Bounds without integrals for a well between two plateaus

(a) A particle on the line has H = −d²/dx² + V with V = 9 tanh⁴x − tanh³x + 4 tanh²x (ħ²/2m = 1). E₀ is its lowest energy. Enclose E₀ between the extremes of local energies.
(b) As in (a), with V = 9 tanh⁴x − tanh³x + 12 tanh²x.
(c) As in (a), with V = 9 tanh⁴x − tanh³x + 60 tanh²x.

Bounds are rounded outwards (lower ones down, upper ones up). Gaps and percentages come from the rounded numbers as printed.

(a) Put t = tanh x ∈ (−1, 1), so that t′ = 1 − t² and V = 9t⁴ − t³ + 4t², which tends to 14 on the left and 12 on the right.

The positive function φ = exp(−∫W dx) has the local energy U = Hφ/φ = V + W′ − W². Barta's inequality gives E₀ ≥ inf U. If φ has finite energy, its energy is an average of U, so E₀ ≤ sup U too.

With W = bt³ + at, U = −b²t⁶ + (−2ab − 3b + 9)t⁴ − t³ + (−a² − a + 3b + 4)t² + a, and inf U is largest near a = 2.16 and b = 0.978. For W = 15t³/16 + 35t/16,
  W′ = −45t⁴/16 + 5t²/8 + 35/16 and W² = 225t⁶/256 + 525t⁴/128 + 1225t²/256
  U = −225t⁶/256 + 267t⁴/128 − t³ − 41t²/256 + 35/16
  U − 17/8 = (t − 1/2)²[(t + 1/5)²[(1 − t)(225t/256 + 45/32) + 273/1024] + (32959/739200 − t/640)] + (17161/946176)(t − 181/131)² ≥ 0
so E₀ ≥ 17/8 = 2.125.

The same form can make sup U small instead. For W = 9t³/8 + 19t/8,
  W′ = −27t⁴/8 + t² + 19/8 and W² = 81t⁶/64 + 171t⁴/32 + 361t²/64
  U = −81t⁶/64 + 9t⁴/32 − t³ − 41t²/64 + 19/8
  19/8 − U = 81t⁶/64 − 9t⁴/32 + t³ + 41t²/64 = t²(t + 2/3)²[(81/64)(t − 2/3)² + 489/608] + (3/76)t²(t − 11/12)² ≥ 0
so E₀ ≤ 19/8 = 2.375. Here W runs from −7/2 to 7/2, so φ decays at both ends.

So 2.125 ≤ E₀ ≤ 2.375, a gap of 11% of the zero-point energy. Numerically (uncertified) E₀ ≈ 2.2529. On the same scale the lower bound misses it by 5.7%, and the upper by 5.4%.

(b) Put t = tanh x ∈ (−1, 1), so that t′ = 1 − t² and V = 9t⁴ − t³ + 12t², which tends to 22 on the left and 20 on the right.

With W = at, U = 9t⁴ − t³ + (−a² − a + 12)t² + a, and inf U is largest near a = 3.25. For W = 10t/3,
  W′ = 10/3 − 10t²/3 and W² = 100t²/9
  U = 9t⁴ − t³ − 22t²/9 + 10/3
  U − 49/16 = 9t⁴ − t³ − 22t²/9 + 13/48 = 9(t² − t/18 − 1/6)² + (1/3)(t − 1/4)² + 7t²/36 ≥ 0
so E₀ ≥ 49/16 > 3.062.

The same form can make sup U small instead. For W = 13t/3,
  W′ = 13/3 − 13t²/3 and W² = 169t²/9
  U = 9t⁴ − t³ − 100t²/9 + 13/3
  13/3 − U = −9t⁴ + t³ + 100t²/9 = t²(t + 1)(10 − 9t) + 10t²/9 ≥ 0
so E₀ ≤ 13/3 < 4.334. Here W runs from −13/3 to 13/3, so φ decays at both ends.

With W = bt³ + at, U = −b²t⁶ + (−2ab − 3b + 9)t⁴ − t³ + (−a² − a + 3b + 12)t² + a, and inf U is largest near a = 3.30 and b = 0.788. For W = 3t³/4 + 33t/10,
  W′ = −9t⁴/4 − 21t²/20 + 33/10 and W² = 9t⁶/16 + 99t⁴/20 + 1089t²/100
  U = −9t⁶/16 + 9t⁴/5 − t³ + 3t²/50 + 33/10
  U − 82/25 = −9t⁶/16 + 9t⁴/5 − t³ + 3t²/50 + 1/50 = (t − 2/5)²[(1369/3250)(t + 13/37)² + t²(1 − t)(9t/16 + 81/80) + 2503t²/26000] + (73/6250 − 18t/3125) ≥ 0
so E₀ ≥ 82/25 = 3.28.

The same form can make sup U small instead. For W = t³ + 55t/16,
  W′ = −3t⁴ − 7t²/16 + 55/16 and W² = t⁶ + 55t⁴/8 + 3025t²/256
  U = −t⁶ − 7t⁴/8 − t³ − 65t²/256 + 55/16
  55/16 − U = t⁶ + 7t⁴/8 + t³ + 65t²/256 = t²(t + 1/2)²[(t − 1/2)² + 3/8] + t²(t + 5/16)² ≥ 0
so E₀ ≤ 55/16 < 3.438. Here W runs from −71/16 to 71/16, so φ decays at both ends.

So 3.280 ≤ E₀ ≤ 3.438, a gap of 4.7% of the zero-point energy. Numerically (uncertified) E₀ ≈ 3.3617. On the same scale the lower bounds 3.062 and 3.280 miss it by 8.9% and 2.4%, and the upper bounds 4.334 and 3.438 by 29% and 2.3%.

(c) Put t = tanh x ∈ (−1, 1), so that t′ = 1 − t² and V = 9t⁴ − t³ + 60t², which tends to 70 on the left and 68 on the right.

With W = at, U = 9t⁴ − t³ + (−a² − a + 60)t² + a, and inf U is largest near a = 7.31. For W = 73t/10,
  W′ = 73/10 − 73t²/10 and W² = 5329t²/100
  U = 9t⁴ − t³ − 59t²/100 + 73/10
  U − 291/40 = 9t⁴ − t³ − 59t²/100 + 1/40 = 9(t² − t/18 − 1/20)² + (1/4)(t − 1/10)² + 29t²/900 ≥ 0
so E₀ ≥ 291/40 > 7.27.

The same form can make sup U small instead. For W = 63t/8,
  W′ = 63/8 − 63t²/8 and W² = 3969t²/64
  U = 9t⁴ − t³ − 633t²/64 + 63/8
  8 − U = −9t⁴ + t³ + 633t²/64 + 1/8 = (t + 1)[t²(10 − 9t) + (7/64)(1 − t)] + 1/64 ≥ 0
so E₀ ≤ 8. Here W runs from −63/8 to 63/8, so φ decays at both ends.

With W = bt³ + at, U = −b²t⁶ + (−2ab − 3b + 9)t⁴ − t³ + (−a² − a + 3b + 60)t² + a, and inf U is largest near a = 7.33 and b = 0.437. For W = 9t³/20 + 733t/100,
  W′ = −27t⁴/20 − 299t²/50 + 733/100 and W² = 81t⁶/400 + 6597t⁴/1000 + 537289t²/10000
  U = −81t⁶/400 + 1053t⁴/1000 − t³ + 2911t²/10000 + 733/100
  U − 733/100 = t²(t − 1/2)²[(1 − t)(81t/400 + 81/200) + 3969/8000] + t²(10531/160000 − 193t/4000) ≥ 0
so E₀ ≥ 733/100 = 7.33.

So 7.33 ≤ E₀ ≤ 8.00, a gap of 9.1% of the zero-point energy. Numerically (uncertified) E₀ ≈ 7.359. On the same scale the lower bounds 7.27 and 7.33 miss it by 1.2% and 0.39%, and the upper by 8.7%.